Certifying the spin gap of a seven-site cluster with 12 bonds in the Hubbard model

The seven sites have one orbital each, and the 12 bonds are 1–2–…–7, 1–6, 1–7, 2–4, 2–6, 2–7 and 4–6. The Hamiltonian is H = −t Σ hᵢⱼ + U Σ nᵢ↑nᵢ↓, where hᵢⱼ = Σσ (c†ᵢσ cⱼσ + h.c.) hops along a bond. Here t = 1 and U = 8, so energies are in units of t.

For seven electrons in this finite lattice model, E(S) is the lowest energy with total spin S. Which spin lies lowest, and by how much?

Bounds are rounded outwards (lower ones down, upper ones up, after a tiny safety margin that can shift even round values). Gaps and percentages come from the rounded numbers.

The one-electron levels are −3.735, −1.238, −0.618, 1, 1.267, 1.618 and 1.706, so seven free electrons leave an open shell, with one in the orbital at 1. That level is spanned by |1⟩ − |7⟩. The odd ring on sites 1, 2 and 7 puts the graph outside Lieb's theorem.

S | multiplets | free electrons | E(S) ≤ (numerical eigenvector)
1/2 | 784 | −10.18 | −2.710
3/2 | 392 | −8.30 | −2.286
5/2 | 48 | −5.44 | −1.543
7/2 | 1 | 0.00 | 0.001

The trial states suggest Δ = E(3/2) − E(1/2) ≈ 0.424, but a positive lower bound on Δ needs a lower bound on E(3/2) above −2.710. We minimize ⟨H⟩ over moments for which ⟨A†B⟩ is a positive semidefinite matrix, and verify the dual solution in interval arithmetic. The sector enters as ⟨A†Z⟩ = 0 for Z = Σnᵢ − 7 and the total Sᶻ − S and S⁺, which annihilate a multiplet's top state. Moments are averaged over the four permutations of the sites that preserve H. Rung 0 draws A and B from 1, cᵢσ, nᵢ, nᵢ↑nᵢ↓, cᵢ↑cᵢ↓ and the spins Sᵢ, and each later rung adds a family, all together with adjoints, spin-rotated images and i ↔ j.

rung | added | moments | seconds | E(1/2) ≥ | E(3/2) ≥ | Δ ≥ | Δ ≤
0 | – | 133 and 133 | 0.1 | −9.930 | −7.933 | −5.223 | 7.644
1 | nᵢ↓cᵢ↑ on the 7 sites | 187 and 187 | 0.7 | −4.181 | −3.389 | −0.679 | 1.895
2 | Sᶻᵢcⱼ↑ + S⁻ᵢcⱼ↓ on the 12 bonds | 521 and 521 | 0.8 | −3.043 | −2.628 | 0.082 | 0.757
3 | Sᶻᵢcₖ↑ + S⁻ᵢcₖ↓ on the 9 pairs i, k two bonds apart | 901 and 901 | 2.2 | −2.955 | −2.506 | 0.204 | 0.669
4 | Sᶻᵢ(nⱼ↓ − ½)cⱼ↑ + S⁻ᵢ(nⱼ↑ − ½)cⱼ↓ on the 12 bonds | 1500 and 1500 | 7.4 | −2.853 | −2.445 | 0.265 | 0.567
5 | Sᵢ×Sⱼ on the 12 bonds | 1532 and 1532 | 7.4 | −2.849 | −2.441 | 0.269 | 0.563
6 | nᵢcⱼ↑ on the 12 bonds | 2284 and 2284 | 20 | −2.838 | −2.424 | 0.286 | 0.552
7 | c†c and cc on all 21 pairs (the D, Q and G conditions) | 2692 and 2692 | 35 | −2.815 | −2.376 | 0.334 | 0.529

Rung 2 is the first to prove Δ > 0, and the last bracket is 46% as wide as the expected gap. For the other spins, rung 1 without the condition on S⁺ gives E(S) ≥ −2.095 for all S ≥ 5/2. So the ground state is a doublet, and these bounds put every other spin at least 0.334 higher. Here the sectors are small enough for verified Cholesky factorizations of H − E. With the numerical eigenvectors they give −2.7103 ≤ E(1/2) ≤ −2.7102 and −2.2863 ≤ E(3/2) ≤ −2.2862, so 0.4239 ≤ Δ ≤ 0.4241. The differences of each rung's two lower bounds, 0.792, 0.415, 0.449, 0.408, 0.408, 0.414 and 0.439 from rung 1 on, are only estimates. At rung 5, a rotation-invariant mixture with only ⟨S²⟩ ≥ 15/4 has 722 moments and gives E(3/2) ≥ −2.532, a loss of 0.091. Keeping Sᶻ = 3/2 but dropping the condition on S⁺ gives −2.443, a loss of 0.002.

Some uncertified moments at rung 7, beside the symmetry-averaged trial states', are:

moment | S = 1/2, optimum | S = 1/2, trial | S = 3/2, optimum | S = 3/2, trial
⟨Sᶻ₁⟩ | 0.223 | 0.266 | 0.369 | 0.420
⟨Sᶻ₂⟩ | −0.106 | −0.133 | −0.027 | −0.209
⟨Sᶻ₃⟩ | 0.158 | 0.154 | 0.318 | 0.316
⟨Sᶻ₄⟩ | −0.051 | −0.075 | 0.179 | 0.446
⟨h₁₂⟩ | 0.506 | 0.546 | 0.427 | 0.441
⟨h₁₇⟩ | 0.194 | 0.023 | 0.073 | 0.004
⟨h₂₃⟩ | 0.607 | 0.592 | 0.508 | 0.709
⟨h₂₄⟩ | 0.302 | 0.214 | 0.403 | 0.399
⟨h₂₆⟩ | 0.180 | 0.124 | 0.215 | 0.132
⟨h₃₄⟩ | 0.640 | 0.676 | 0.333 | 0.039
electrons per orbital at −0.618 | 1.355 | 1.342 | 1.241 | 1.339
electrons per orbital at 1.000 | 0.910 | 1.000 | 0.969 | 1.000
electrons per orbital at 1.267 | 0.516 | 0.447 | 0.717 | 0.751
electrons per orbital at 1.618 | 0.594 | 0.630 | 0.657 | 0.600
electrons per orbital at 1.706 | 0.515 | 0.519 | 0.576 | 0.652

For other values of U the first rungs give these lower bounds on Δ.

U | E(1/2) ≤ | E(3/2) ≤ | difference | rung 1 | rung 2 | rung 3 | rung 4 | rung 5 | rung 6
−8 | −29.141 | −22.364 | 6.777 | 5.893 | 6.114 | 6.250 | 6.330 | 6.331 | 6.480
−2 | −13.956 | −11.400 | 2.556 | 2.294 | 2.372 | 2.424 | 2.465 | 2.465 | 2.518
1 | −8.600 | −6.936 | 1.664 | 1.518 | 1.598 | 1.628 | 1.640 | 1.640 | 1.652
2 | −7.210 | −5.722 | 1.488 | 1.012 | 1.257 | 1.345 | 1.380 | 1.380 | 1.411
4 | −5.001 | −3.905 | 1.096 | 0.062 | 0.608 | 0.740 | 0.792 | 0.792 | 0.832
16 | −1.392 | −1.233 | 0.159 | −0.590 | 0.031 | 0.105 | 0.130 | 0.132 | 0.134